Where Temple's bound loses for ¹Σ⁺, ³Σ⁺ and ³Π in NeO¹⁶⁺ at R = 0.25 bohr

Two electrons move in the continuum around fixed nuclei: Ne and O are a distance R apart, where R = 0.25. In atomic units Ĥ = h₁ + h₂ + 1/r₁₂, with h = −∇²/2 − 10/r_Ne − 8/r_O. Energies omit the nuclear repulsion, 80/0.25 = 320. The point group is C∞v, of whose rotations about the z axis only multiples of 45° are used to sort the states. In each of the sectors ¹Σ⁺ (totally symmetric), ³Σ⁺ and ³Π (transforming like x), the levels are E₀ ≤ E₁ ≤ …, with each multiplet counted once. How is a trial function's residual spread over kinetic energy, and what does weighting it gain?

Bounds are rounded outwards (lower ones and ρ down, upper ones up), and gaps and percentages come from the printed numbers. Gaps, w and w·m are rounded up, and shares of ‖r‖² down.

Certified lower bounds on the levels of h include −86.219 (1σ), −54.453 (2σ), −33.912 (1π), −28.496 (3σ), −20.619 (4σ), −18.423 (2π) and −16.016 (3π). Their sums bound the levels of Ĥ, as the repulsion is positive. Bazley's projection, 1/r₁₂ ≥ (Q r₁₂ Q)⁻¹ with Q spanned by the pairs of 37 orbitals, restores part of it:

sector | some low configurations without repulsion | Bazley's E₀ ≥ | Bazley's E₁ ≥
¹Σ⁺ | (1σ)² −172.438, 1σ 2σ −140.672, 1σ 3σ −114.715 | −167.068 | −135.452
³Σ⁺ | 1σ 2σ −140.672, 1σ 3σ −114.715, 1σ 4σ −106.838 | −137.327 | −112.454
³Π | 1σ 1π −120.131, 1σ 2π −104.642, 1σ 3π −102.235 | −117.267 | −102.747

For a normalized ψ of K symmetrized correlated Gaussians, λ = ⟨Ĥ⟩ is an upper bound and r = (Ĥ − λ)ψ is the residual. If λ < ρ ≤ E₁, then (Ĥ − E₀)(Ĥ − ρ) ≥ 0, which gives Temple's E₀ ≥ λ − ‖r‖²/(ρ − λ). Even with half its kinetic energy, h is certified to stay above −137. So with T the electrons' kinetic energy and any s > 0, Ĥ + c ≥ (T + s)/2 for c = 274 + s/2. Dividing the product by Ĥ + c discounts the residual's short wavelengths, and gives the weighted bound E₀ ≥ λ − μ(ρ + c)/(ρ − λ) for a certified μ ≥ 2⟨r|(T + s)⁻¹|r⟩. Both norms are rounded up far enough to cover the rounding of λ.

Both norms come from m(t) = ⟨r|exp(−tT)|r⟩, in which kinetic energies above about 1/t are damped: ‖r‖² = m(0), and μ must be at least 2∫exp(−st)m(t)dt over t > 0. That integrand is convex, so trapezoids overestimate it, and any μ ≥ Σ w·m will do. The weight w is exp(−st) times the lengths of the intervals beside t, with 2/s for the unbounded one. Each sector's first table has m for several bases, and that sum for the largest, all rounded up. Its second compares some smaller bases' gaps with their error, estimated by the height δ of their λ above the best one.

¹Σ⁺ has ρ = −135.46, s = 50 and c = 299:

t | m, K = 16 | m, K = 64 | m, K = 256 | w | w·m
0 | 1490 | 208 | 41.3 | 5.00×10⁻⁸ | 2.07×10⁻⁶
5×10⁻⁸ | not computed | not computed | 1.63 | 2.00×10⁻⁷ | 3.26×10⁻⁷
2×10⁻⁷ | not computed | not computed | 0.440 | 9.50×10⁻⁷ | 4.18×10⁻⁷
1×10⁻⁶ | not computed | 25.6 | 0.143 | 4.80×10⁻⁶ | 6.87×10⁻⁷
5×10⁻⁶ | not computed | 9.59 | 0.0494 | 1.90×10⁻⁵ | 9.39×10⁻⁷
2×10⁻⁵ | 305 | 3.16 | 0.0195 | 9.50×10⁻⁵ | 1.86×10⁻⁶
0.0001 | 92.2 | 0.835 | 0.00661 | 0.000478 | 3.16×10⁻⁶
0.0005 | 22.7 | 0.221 | 0.00192 | 0.00186 | 3.58×10⁻⁶
0.002 | 5.30 | 0.0551 | 0.000378 | 0.00860 | 3.26×10⁻⁶
0.01 | 0.585 | 0.00542 | 2.87×10⁻⁵ | 0.0292 | 8.39×10⁻⁷

The sum is at most 1.72×10⁻⁵. With μ = 1.72×10⁻⁵ and λ = −166.6068503 the gap is 1.72×10⁻⁵·163.54/31.1468503 ≤ 0.0000904, against Temple's 41.3/31.1468503 ≤ 1.33. So E₀ ∈ [−166.6069407, −166.6068503].

K | λ | δ | ‖r‖² | μ | Temple gap/δ | weighted gap/δ
1 | −153.503 | 13.1 | 5720 | 21.3 | 24 | 15
2 | −160.929 | 5.68 | 5370 | 9.82 | 37 | 11
4 | −164.780 | 1.83 | 3770 | 3.47 | 70 | 11
8 | −166.140 | 0.467 | 2610 | 1.04 | 182 | 12
16 | −166.528 | 0.0789 | 1490 | 0.209 | 608 | 14

³Σ⁺ has ρ = −112.46, s = 50 and c = 299:

t | m, K = 16 | m, K = 64 | m, K = 256 | w | w·m
0 | 1850 | 292 | 49.6 | 5.00×10⁻⁸ | 2.48×10⁻⁶
5×10⁻⁸ | not computed | not computed | 3.87 | 2.00×10⁻⁷ | 7.74×10⁻⁷
2×10⁻⁷ | not computed | not computed | 1.18 | 9.50×10⁻⁷ | 1.13×10⁻⁶
1×10⁻⁶ | not computed | 49.1 | 0.334 | 4.80×10⁻⁶ | 1.61×10⁻⁶
5×10⁻⁶ | not computed | 13.6 | 0.111 | 1.90×10⁻⁵ | 2.11×10⁻⁶
2×10⁻⁵ | 567 | 4.24 | 0.0469 | 9.50×10⁻⁵ | 4.46×10⁻⁶
0.0001 | 173 | 1.30 | 0.0180 | 0.000478 | 8.61×10⁻⁶
0.0005 | 41.4 | 0.325 | 0.00486 | 0.00186 | 9.04×10⁻⁶
0.002 | 9.25 | 0.0762 | 0.000893 | 0.00860 | 7.68×10⁻⁶
0.01 | 1.03 | 0.00670 | 6.67×10⁻⁵ | 0.0292 | 1.95×10⁻⁶

The sum is at most 3.99×10⁻⁵. With μ = 3.99×10⁻⁵ and λ = −137.238331 the gap is 3.99×10⁻⁵·186.54/24.778331 ≤ 0.000301, against Temple's 49.6/24.778331 ≤ 2.01. So E₀ ∈ [−137.238632, −137.238331].

K | λ | δ | ‖r‖² | μ | Temple gap/δ | weighted gap/δ
4 | −134.791 | 2.45 | 3850 | 3.99 | 70 | 14
8 | −136.480 | 0.758 | 3240 | 1.57 | 178 | 16
16 | −137.087 | 0.151 | 1850 | 0.362 | 497 | 18
32 | −137.224 | 0.0143 | 743 | 0.0366 | 2098 | 19
64 | −137.2370 | 0.00133 | 292 | 0.00328 | 8861 | 19

³Π has ρ = −102.75, s = 50 and c = 299 (its Gaussians also reach ³Φ, which Bazley's bound puts above −95.191):

t | m, K = 16 | m, K = 64 | m, K = 256 | w | w·m
0 | 865 | 159 | 48.7 | 2.00×10⁻⁷ | 9.74×10⁻⁶
2×10⁻⁷ | not computed | not computed | 2.60 | 1.00×10⁻⁶ | 2.60×10⁻⁶
1×10⁻⁶ | not computed | 27.8 | 0.792 | 4.80×10⁻⁶ | 3.81×10⁻⁶
5×10⁻⁶ | not computed | 8.62 | 0.339 | 1.90×10⁻⁵ | 6.45×10⁻⁶
2×10⁻⁵ | 192 | 3.22 | 0.141 | 9.50×10⁻⁵ | 1.34×10⁻⁵
0.0001 | 46.5 | 1.10 | 0.0485 | 0.000478 | 2.32×10⁻⁵
0.0005 | 14.6 | 0.311 | 0.0149 | 0.00186 | 2.78×10⁻⁵
0.002 | 5.01 | 0.0881 | 0.00408 | 0.00860 | 3.51×10⁻⁵
0.01 | 0.626 | 0.0145 | 0.000482 | 0.0292 | 1.41×10⁻⁵

The sum is at most 0.000137. With μ = 0.000137 and λ = −117.18142 the gap is 0.000137·196.25/14.43142 ≤ 0.00187, against Temple's 48.7/14.43142 ≤ 3.38. So E₀ ∈ [−117.18329, −117.18142].

K | λ | δ | ‖r‖² | μ | Temple gap/δ | weighted gap/δ
1 | −107.997 | 9.18 | 2610 | 13.2 | 54 | 54
2 | −113.044 | 4.14 | 2830 | 6.15 | 66 | 28
4 | −115.743 | 1.44 | 2310 | 2.58 | 123 | 27
8 | −116.820 | 0.361 | 1340 | 0.681 | 264 | 26
16 | −117.115 | 0.0664 | 865 | 0.147 | 907 | 30

At most 2.72 m(t) of ‖r‖² can lie at kinetic energies T < 1/t, so the rest lies higher. That share is shown for the largest basis, using a lower bound on its ‖r‖². The table also gives the factors by which the error and the two norms fall as K grows, and the enclosure's width relative to the ionization energy (the ion's ground energy, from a separate trial function, less this level's upper bound: −86.206 + 166.606 = 80.400 for ¹Σ⁺, −86.206 + 137.238 = 51.032 for ³Σ⁺, −86.206 + 117.181 = 30.975 for ³Π).

sector | share of ‖r‖² | K | δ falls by | μ by | ‖r‖² by | width | seconds for the largest basis
¹Σ⁺ | 1 − 2.72·1.63/41.1 ≥ 89% at T > 20000000 | 4 → 16 | 23 | 17 | 2.5 | 0.00011% | 17
³Σ⁺ | 1 − 2.72·3.87/49.4 ≥ 78% at T > 20000000 | 16 → 64 | 114 | 110 | 6.3 | 0.00059% | 20
³Π | 1 − 2.72·2.60/48.4 ≥ 85% at T > 5000000 | 4 → 16 | 22 | 18 | 2.7 | 0.0060% | 26